The Neumann gap of a polyomino of 23 squares

· · · · A · · · ·
· · · B C · · · ·
· D E F G · · · ·
H I J K L M N O P
Q R · S T · · · ·
· · · · U V · · ·
· · · · W · · · ·

With ∂ψ/∂n = 0 on the boundary of these 23 unit squares, the continuum −∇² has λ₁ = 0. Bound λ₂. Where is its eigenfunction steepest?

Bounds are rounded outwards (lower ones down, upper ones up). Widths come from the printed bounds.

Let m be the mean of ψ on a square. Over adjacent pairs, Σ(m − m′)² ≤ ∫|∇ψ|², and the variance within the squares is at most ∫|∇ψ|²/π². Adding the variances between and within them gives 1/λ₂ ≤ 1/a + 1/π², where a is the gap of the squares' graph Laplacian.

Dropping CG, DI, EJ, GL, LT and QR leaves a tree. Join every pair of squares by its path. By Cauchy–Schwarz, 23/a is at most the largest total length of the paths through one link.

link | smaller side | sizes | each side's summed distances to it | total length
FK | ABCDEFG | 7, 16 | 10, 42 | 7×16 + 16×10 + 7×42 = 566
KL | LMNOP | 5, 18 | 10, 44 | 5×18 + 18×10 + 5×44 = 490
KS | STUVW | 5, 18 | 9, 45 | 5×18 + 18×9 + 5×45 = 477
JK | HIJQR | 5, 18 | 8, 46 | 5×18 + 18×8 + 5×46 = 464
LM | MNOP | 4, 19 | 6, 62 | 4×19 + 19×6 + 4×62 = 438
ST | TUVW | 4, 19 | 5, 63 | 4×19 + 19×5 + 4×63 = 423
IJ | HIQR | 4, 19 | 4, 64 | 4×19 + 19×4 + 4×64 = 408
MN | NOP | 3, 20 | 3, 81 | 3×20 + 20×3 + 3×81 = 363
TU | UVW | 3, 20 | 2, 82 | 3×20 + 20×2 + 3×82 = 346
BF | ABC | 3, 20 | 3, 62 | 3×20 + 20×3 + 3×62 = 306
NO | OP | 2, 21 | 1, 101 | 2×21 + 21×1 + 2×101 = 265
HI | HQ | 2, 21 | 1, 84 | 2×21 + 21×1 + 2×84 = 231
BC | AC | 2, 21 | 1, 82 | 2×21 + 21×1 + 2×82 = 227
EF | DE | 2, 21 | 1, 65 | 2×21 + 21×1 + 2×65 = 193
OP | P | 1, 22 | 0, 122 | 22 + 122 = 144
HQ | Q | 1, 22 | 0, 105 | 22 + 105 = 127
AC | A | 1, 22 | 0, 103 | 22 + 103 = 125
UV | V | 1, 22 | 0, 103 | 22 + 103 = 125
UW | W | 1, 22 | 0, 103 | 22 + 103 = 125
DE | D | 1, 22 | 0, 86 | 22 + 86 = 108
IR | R | 1, 22 | 0, 86 | 22 + 86 = 108
FG | G | 1, 22 | 0, 67 | 22 + 67 = 89

So a ≥ 23/566 and λ₂ ≥ 0.0404. The full Laplacian has the diagonal (1, 2, 3, 2, 3, 4, 3, 2, 4, 3, 4, 4, 2, 2, 2, 1, 2, 2, 2, 3, 3, 1, 1). With 0.108 taken off it, the pivots are 0.892, 1.89, 1.24, 1.89, 2.36, 2.72, 1.34, 1.89, 2.69, 1.76, 2.34, 2.09, 1.41, 1.18, 1.05, −0.062, 1.22, 0.034, 1.14, 1.99, 2.39, 0.473, 0.103. Only P's is negative, so a > 0.108 and λ₂ ≥ 0.106. From above, try a bilinear ψ with these corner values:

  ·   ·   ·   ·  −3  −3   ·   ·   ·   ·
  ·   ·   ·  −3  −3  −3   ·   ·   ·   ·
  ·  −8  −7  −4  −2  −2   ·   ·   ·   ·
−10  −9  −7  −4  −1   3  11  18  22  24
−10 −10  −8  −3   0   3  11  18  22  24
−10 −10 −10  −1   0   1   1   ·   ·   ·
  ·   ·   ·   ·   1   1   1   ·   ·   ·
  ·   ·   ·   ·   1   1   ·   ·   ·   ·

Summed from A to W, ∫|∇ψ|² = (0 + 10 + 6 + 16 + 54 + 40 + 94 + 4 + 30 + 100 + 60 + 76 + 384 + 294 + 96 + 24 + 0 + 16 + 34 + 34 + 4 + 0 + 0)/6 = 688/3, ∫ψ² = (324 + 328 + 228 + 2170 + 1116 + 292 + 52 + 3424 + 2616 + 1138 + 174 + 94 + 1956 + 7716 + 14448 + 19056 + 3600 + 3256 + 52 + 52 + 22 + 36 + 36)/36 = 31093/18 and ∫ψ = −7/4. Without its mean, ψ gives λ₂ ≤ 0.133. On triangles of diameter h, Crouzeix–Raviart elements with Liu's correction, and conforming linear ones, give these lower and upper bounds:

h | edges | lower | upper | width/upper | time
1 | 156 | 0.113 | 0.133 | 15% | 8 ms
1/2 | 588 | 0.1191 | 0.1266 | 5.9% | 20 ms
1/4 | 2280 | 0.1213 | 0.1243 | 2.4% | 40 ms
1/8 | 8976 | 0.1222 | 0.1234 | 0.97% | 0.3 s (also bounding λ₃ to λ₆)

As the last mesh also gives λ₃ ≥ 0.184, the level is simple. An accurate trial state spends these percentages of its kinetic energy in each square, uncertified:

 ·  ·  ·  · <1  ·  ·  ·  ·
 ·  ·  · <1  1  ·  ·  ·  ·
 ·  1  4  3  5  ·  ·  ·  ·
 1  3  7  5 11 27 18  8  1
<1  1  ·  2  2  ·  ·  ·  ·
 ·  ·  ·  · <1 <1  ·  ·  ·
 ·  ·  ·  · <1  ·  ·  ·  ·

L, M and N take 56% of it, on 13% of the area.